Bound states of a waveguide junction with three leads

· · · · · A · ↑ · ·
· · · · · B C D · ·
· · · · · E F · · ↑
· · · · · G H I J K
L M N O P Q · · · ·
↓ · R · · S · · · ·

A to S are unit squares. Each arrow continues its row or column to infinity. With hard walls, bound the eigenvalues λₙ of −∇² below the continuum.

Bounds are rounded outwards (lower ones down, upper ones up). Gaps and binding energies come from the printed numbers.

The leads are 1 wide, so the continuum's edge is π² = 9.869604. Cutting off the leads and separating these pieces, with Neumann conditions on all sides that aren't entirely wall, can only lower any level that lies below the edge:

piece | size | hard on | levels/π²
A | 1×1 | left, right, top | too high: 1 + (1/2)² = 5/4
BCD | 3×1 | left, right | (1/3)² + 0 = 1/9; (2/3)² + 0 = 4/9; too high: 1 + 0 = 1
EF | 2×1 | left, right | (1/2)² + 0 = 1/4; too high: 1 + 0 = 1
GH | 2×1 | left | (1/4)² + 0 = 1/16; (3/4)² + 0 = 9/16; too high: (1/4)² + 1 = 17/16
IJ, OP | 2×1 | bottom, top | too high: 0 + 1 = 1
K | 1×1 | right, bottom | (1/2)² + (1/2)² = 1/2; too high: (1/2)² + (3/2)² = 5/2
L | 1×1 | left, top | (1/2)² + (1/2)² = 1/2; too high: (1/2)² + (3/2)² = 5/2
M | 1×1 | bottom, top | too high: 0 + 1 = 1
NR | 1×2 | bottom, top | 0 + (1/2)² = 1/4; too high: 0 + 1 = 1
Q | 1×1 | right | (1/2)² + 0 = 1/4; too high: (1/2)² + 1 = 5/4
S | 1×1 | left, right, bottom | too high: 1 + (1/2)² = 5/4

With nine values below 1, at most nine levels lie there. Hard walls around BCEFGH (2×3, with 13/36 and 25/36) prove at least two.

Cut each lead off. A hard wall at the cut raises the levels. A Robin wall with the coefficient κ = √(t − ε), where t is that lead's threshold, can only lower any level that lies below the energy ε. With ε at the edge, finite elements (Lehmann–Goerisch from below, Ritz from above) bracket the count:

lead kept, in widths | Robin levels ≥ | hard levels ≤ | count | time
0 | 3.274, 5.787, 7.821, 7.956, 8.189, 8.251, 8.560, 9.972 | 3.286, 5.858, 7.952, 8.097, 9.530, 10.14 | 5 to 7 | 0.5 s
1/2 | 3.280, 5.828, 7.924, 8.055, 8.701, 8.895, 9.071, 9.977 | 3.282, 5.836, 7.940, 8.077, 9.161, 9.683, 10.06 | 6 to 7 | 0.6 s
3/2 | 3.280, 5.831, 7.932, 8.066, 8.870, 9.119, 9.283, 9.964 | 3.281, 5.833, 7.934, 8.069, 8.933, 9.250, 9.460, 10.08 | 7 | 0.8 s

Putting ε at each level gives the lower bounds below, and trial tails that decay at the rate κ give the upper ones. Binding is the edge minus the upper bound.

n | κ | lower | upper | binding/edge | gap/binding
1 | 2.566 | 3.28073 | 3.28075 | 66.8% | 0.00030%
2 | 2.009 | 5.83179 | 5.83186 | 40.9% | 0.0017%
3 | 1.391 | 7.93275 | 7.93310 | 19.6% | 0.018%
4 | 1.342 | 8.06707 | 8.06753 | 18.3% | 0.026%
5 | 0.9844 | 8.90007 | 8.90021 | 9.82% | 0.014%
6 | 0.8323 | 9.17641 | 9.17655 | 7.02% | 0.020%
7 | 0.7171 | 9.35502 | 9.35520 | 5.21% | 0.035%

So exactly seven levels lie below the edge. The maps give the trial probabilities in percent (uncertified), with the sign of ψ, or ± where both signs matter.

n = 1, with under 1% in the leads:
 ·  ·  ·  ·  · <1  ·  ·  ·  ·
 ·  ·  ·  ·  · 11 12 <1  ·  ·
 ·  ·  ·  ·  · 27 28  ·  ·  ·
 ·  ·  ·  ·  · 11 11 <1 <1 <1
<1 <1 <1 <1 <1 <1  ·  ·  ·  ·
 ·  · <1  ·  · <1  ·  ·  ·  ·

n = 2, with under 1% in the leads:
  ·   ·   ·   ·   ·  −1   ·   ·   ·   ·
  ·   ·   ·   ·   · −19 −20  −2   ·   ·
  ·   ·   ·   ·   ·  ±6  ±7   ·   ·   ·
  ·   ·   ·   ·   · +21 +19  +1  <1  <1
 <1  <1  <1  <1  <1  +4   ·   ·   ·   ·
  ·   ·  <1   ·   ·  <1   ·   ·   ·   ·

n = 3, with under 1% in the leads:
  ·   ·   ·   ·   ·  <1   ·   ·   ·   ·
  ·   ·   ·   ·   ·  +1  +1  <1   ·   ·
  ·   ·   ·   ·   ·  <1  −2   ·   ·   ·
  ·   ·   ·   ·   ·  +4  −2  <1  <1  <1
 +1  +6 +29  +7 +10 +27   ·   ·   ·   ·
  ·   ·  +6   ·   ·  +4   ·   ·   ·   ·

n = 4, with 1% in the leads:
  ·   ·   ·   ·   ·  <1   ·   ·   ·   ·
  ·   ·   ·   ·   ·  −1  −1  <1   ·   ·
  ·   ·   ·   ·   ·  <1  +2   ·   ·   ·
  ·   ·   ·   ·   ·  −4  +2  <1  <1  <1
 +2  +7 +31  +4  −6 −28   ·   ·   ·   ·
  ·   ·  +7   ·   ·  −4   ·   ·   ·   ·

n = 5, with 15% in the leads:
  ·   ·   ·   ·   ·  −1   ·   ·   ·   ·
  ·   ·   ·   ·   ·  −8 +19 +33   ·   ·
  ·   ·   ·   ·   · −10  ±3   ·   ·   ·
  ·   ·   ·   ·   ·  ±1  +5  +3  +1  +1
 <1  <1  <1  <1  <1  <1   ·   ·   ·   ·
  ·   ·  <1   ·   ·  <1   ·   ·   ·   ·

n = 6, with 28% in the leads:
  ·   ·   ·   ·   ·  <1   ·   ·   ·   ·
  ·   ·   ·   ·   ·  +1  ±1  −2   ·   ·
  ·   ·   ·   ·   ·  <1  <1   ·   ·   ·
  ·   ·   ·   ·   ·  <1  <1  +3 +21 +44
 <1  <1  <1  <1  <1  <1   ·   ·   ·   ·
  ·   ·  <1   ·   ·  <1   ·   ·   ·   ·

n = 7, with 35% in the leads:
  ·   ·   ·   ·   ·  <1   ·   ·   ·   ·
  ·   ·   ·   ·   ·  <1  <1  <1   ·   ·
  ·   ·   ·   ·   ·  <1  <1   ·   ·   ·
  ·   ·   ·   ·   ·  <1  <1  <1  <1  <1
+45 +12  −5  −2  <1  <1   ·   ·   ·   ·
  ·   ·  −1   ·   ·  <1   ·   ·   ·   ·